Inner projections for two particles on a 3-sphere, with van der Waals repulsion

Two spin-½ fermions on the surface of a 3-sphere in ℝ⁴ have H = −½(∇₁² + ∇₂²) + V, with V = 30/r⁶ along the chord r, for unit radius. E is the lowest level of symmetry ³Pᵉ, whose states are functions of r times x₁y₂ − x₂y₁.

Bounds are rounded outwards (lower ones down, upper ones up). Gaps come from the printed numbers.

Write the state as f(r) times the free state with orbital momenta 1 and 1. On f, H = 3 + K + V, and means ⟨…⟩ have the weight r⁴(4 − r²)^(3/2) on [0, 2]. Here Krᵏ = ¼k(k + 8) rᵏ − k(k + 3) rᵏ⁻², so Kr = −4/r + (9/4)r and Kr² = −10 + 5r². Its levels are 0, 5, 12, … ⟨Krᵏ⟩ = 0 and ⟨r⟩ = μ = (4096/945)/π ≈ 1.379680 give ⟨r⁻¹⟩ = (9/16)μ, ⟨r²⟩ = 2, ⟨r³⟩ = (24/11)μ, ⟨r⁴⟩ = 14/3, ⟨r⁵⟩ = (768/143)μ, ⟨r⁶⟩ = 12, ⟨r⁷⟩ = (2048/143)μ, ⟨r⁸⟩ = 33, ⟨r⁹⟩ = (98304/2431)μ and ⟨r¹⁰⟩ = 286/3.

Schwarz's inequality gives V ≥ |g⟩⟨g|/⟨g²/V⟩ for any g. Choosing g = (K − ε)f makes this weaker repulsion solvable: it lifts as many of K's levels above ε as the quadratic form G = ⟨fg⟩ + ⟨g²/V⟩ has negative directions. Try f = 1, with Kf = 0 and 1/V = r⁶/30:
⟨r⁶f²⟩ = ⟨r⁶⟩ = 12.
So G = (2/5)ε² − ε, negative from 0 to 2.500. Hence E − 3 ≥ 2.500.

At ε = 3.486, one level must be lifted:
f = 1 − 17r + 20r²
g = 68/r − 203.486 + 21.012r + 30.28r²
⟨fg⟩ ≈ ⟨68/r − 1359.486 + 4840.274r − 4396.644r² − 94.52r³ + 605.6r⁴⟩ ≈ −880.365
⟨g²/V⟩ ≈ ⟨154.13333r⁴ − 922.46987r⁵ + 1475.4728r⁶ − 147.77386r⁷ − 396.0536r⁸ + 42.416224r⁹ + 30.562613r¹⁰⟩ ≈ 880.093.
G ≈ −0.272 < 0, so E − 3 ≥ 3.486. Bazley's projection on 1, 2, 4, 8 and 16 of K's eigenfunctions gives 2.500, 3.460, 3.501, 3.51914 and 3.51949580.

Building f from the first n of 1, r, r², …, with Rayleigh–Ritz in r, r², r³, …, encloses E − 3. Gaps are relative to V's shift of this level, about 3.52.
n | lower | upper | gap | time
2 | 3.20 | 4.24 | 30% | 10 ms
3 | 3.486 | 3.572 | 2.4% | 10 ms
4 | 3.510 | 3.557 | 1.3% | 20 ms
6 | 3.5188 | 3.5227 | 0.11% | 20 ms
8 | 3.51934 | 3.51978 | 0.013% | 30 ms
12 | 3.519490 | 3.519510 | 0.00057% | 70 ms
16 | 3.51949588 | 3.51949641 | 1.5×10⁻⁵% | 0.12 s
24 | 3.5194960468 | 3.5194960479 | 3.1×10⁻⁸% | 0.27 s
So 6.5194960468 ≤ E ≤ 6.5194960479.